The saturation field of the periodic Anderson model on the hexagonal close-packed lattice

Spin-½ electrons move on an infinite three-dimensional lattice with sites A and B in each cell. Each site i also has a second orbital, labelled i′. Each cell's bonds, with the far end's cell offset in brackets, are of two types:
  α: A–B, B–A(1,0,0), B–A(0,1,0), B–A(0,0,1), B–A(1,0,1), B–A(0,1,1)
  β: A–A(1,0,0), B–B(1,0,0), A–A(0,1,0), B–B(0,1,0), A–A(1,−1,0), B–B(1,−1,0)
Each site has twelve bonds.

  H = −Σ_bonds t T_ij + Σ_sites [U₂ d_i′ + ε′ n_i′ − v T_ii′],

with T_ij = Σ_σ (c†_iσ c_jσ + h.c.), n_i = n_i↑ + n_i↓ and d_i = n_i↑ n_i↓. Here t = 1, U₂ = 4, ε′ = −2 and v = 1.5. There are n = 2 electrons per site, or 4 per cell. A field adds −ω times the total Sᶻ. What is the least ω = ω_c at which the state with all spins up is a ground state?

Bounds are rounded outwards (lower ones down, upper ones up), and Lanczos's values of Δ up. Percentages come from the printed bounds.

A lower bound on ω_c. The polarized state cannot hop, and is an eigenstate of H with energy −2 per site. If one flipped spin changes H by Δ, a dilute gas of them wins for ω < −Δ. Apply S⁻_A − S⁻_B, summed over the cells R with phase exp(ik·R) at k = (0, π, 0). Lanczos's recursion from this state has the diagonal elements 0, 18/73, ≈−0.044273, ≈0.56775, ≈0.088432 and squared couplings 36.5, ≈79.617, ≈67.687, ≈72.924. Numbers marked ≈ are rounded from exact fractions, which the later steps use. Two vectors give Δ = 9/73 − √(81/5329 + 36.5) ≤ −5.9194, and further ones −10.6685, −12.8507 and −14.0335.
A larger basis has every configuration, up to translation, that H reaches in a few steps from a flip within one site. With 80 of them, the lowest Δ is about −7.292 at k = (0, 0, 0), −6.892 at (0, 0, π/2), −5.865 at (0, 0, π), −8.863 at (0, π, 0), −8.628 at (0, π, π/2), −8.065 at (0, π, π) and −8.144 at (2π/3, 2π/3, 2π/3). At k = (0, π, 0) the proved bounds are:
steps | configurations | ω_c is at least
1 | 80 | 8.8628
2 | 368 | 12.7897
Lanczos's last value gives the better bound ω_c ≥ 14.0335.
The flip can also fall apart. A hole at k = (0, π, 0) changes H by at most −4.3541, and a distant down electron at k = (0, 0, 0) by at most −12.1589, so ω_c ≥ 16.513, which is better.

An upper bound. Spread the terms of one cell of H − ωSᶻ − μ Σ (n_i + n_i′) over equivalent places in a cluster operator h, or in several (I, II, …). The whole is then a positive sum of symmetric copies of these, so if all spins up is lowest in each, it is an exact ground state. The table has the least ω for which this was proved, with each type of term's total shared equally and with the shares optimized. In equal sharing, each of several clusters counts once for every symmetric copy that it has per cell. All sites are equivalent. Sites are named by position, so B100 is site B of cell (1,0,0).
row | sites | bonds | equal weights | optimized | excess over 16.513 | seconds
(a) | A000 B000; A000 A010 | 1α; 1β | 24.319 | 24.319 | 47% | 0.1
(b) | A000 B000 A010 | 2α 1β | 21.652 | 19.160 | 16% | 0.4
(c) | A000 B000 A010 A100 | 3α 3β | 16.514 | 16.514 | 0.0061% | 15

Row (a), with sites numbered from 1 as listed, has bonds α 12 in I and β 12 in II. At ω = 24.32 and μ = 0, take
  h on I = −1.5(T_11′ + T_22′)/2 − 6 T_12 + 4(d_1′ + d_2′)/2 − 2(n_1′ + n_2′)/2 − 24.32(Sᶻ_1 + Sᶻ_2)/2 − 24.32(Sᶻ_1′ + Sᶻ_2′)/2.
  h on II = −1.5(T_11′ + T_22′)/2 − 6 T_12 + 4(d_1′ + d_2′)/2 − 2(n_1′ + n_2′)/2 − 24.32(Sᶻ_1 + Sᶻ_2)/2 − 24.32(Sᶻ_1′ + Sᶻ_2′)/2.
All spins up has −26.32 and −26.32. With Sᶻ lower by ½, 1, 3/2, … the lowest levels exceed that by about 0.0005, 0.001, 6.96, 12.14, 19.12, 24.32, 36.48, 48.64 on I; 0.0005, 0.001, 6.96, 12.14, 19.12, 24.32, 36.48, 48.64 on II. So ω_c ≤ 24.32. The table's 24.319 has a separate certificate, not shown, with less rounded coefficients.

Row (b) has bonds α 12 23, β 13. At ω = 19.16 and μ = −2.579, take
  h = −1.988(T_11′ + T_33′)/2 − 1.012 T_22′ − 6(T_12 + T_23)/2 − 6 T_13 + 5.245(d_1′ + d_3′)/2 + 2.755 d_2′ + 0.796(n_1′ + n_3′)/2 + 0.362 n_2′ + 2.939(n_1 + n_3)/2 + 2.219 n_2 − 30.543(Sᶻ_1 + Sᶻ_3)/2 − 7.777 Sᶻ_2 − 25.452(Sᶻ_1′ + Sᶻ_3′)/2 − 12.868 Sᶻ_2′.
All spins up has −32.004. The levels exceed that by about 0.00006, 0.0003, 0.0008, 5.83, 11.95, 18.17, 24.59, 31.24, 38.17, 47.66, 61.42, 76.64. So ω_c ≤ 19.16.

Row (c) has bonds α 12 23 24, β 13 14 34. At ω = 16.52 and μ = −3.902, take
  h = −2.25(T_11′ + T_33′ + T_44′)/3 − 0.75 T_22′ − 6(T_12 + T_23 + T_24)/3 − 6(T_13 + T_14 + T_34)/3 + 6(d_1′ + d_3′ + d_4′)/3 + 2 d_2′ + 2.853(n_1′ + n_3′ + n_4′)/3 + 0.951 n_2′ + 5.853(n_1 + n_3 + n_4)/3 + 1.951 n_2 − 24.78(Sᶻ_1 + Sᶻ_3 + Sᶻ_4)/3 − 8.26 Sᶻ_2 − 24.78(Sᶻ_1′ + Sᶻ_3′ + Sᶻ_4′)/3 − 8.26 Sᶻ_2′.
All spins up has −21.432. The levels exceed that by about 0.002, 0.003, 0.005, 0.006, 3.07, 6.42, 9.77, 13.11, 18.03, 22.94, 27.85, 33.05, 41.30, 49.56, 57.82, 66.08. So ω_c ≤ 16.52. The table's 16.514 has a separate certificate.

Result: 16.513 ≤ ω_c ≤ 16.514. So no larger complex can lie more than 0.001 per flip below the best of the trial states. The upper bound comes from the separate certificate for row (c).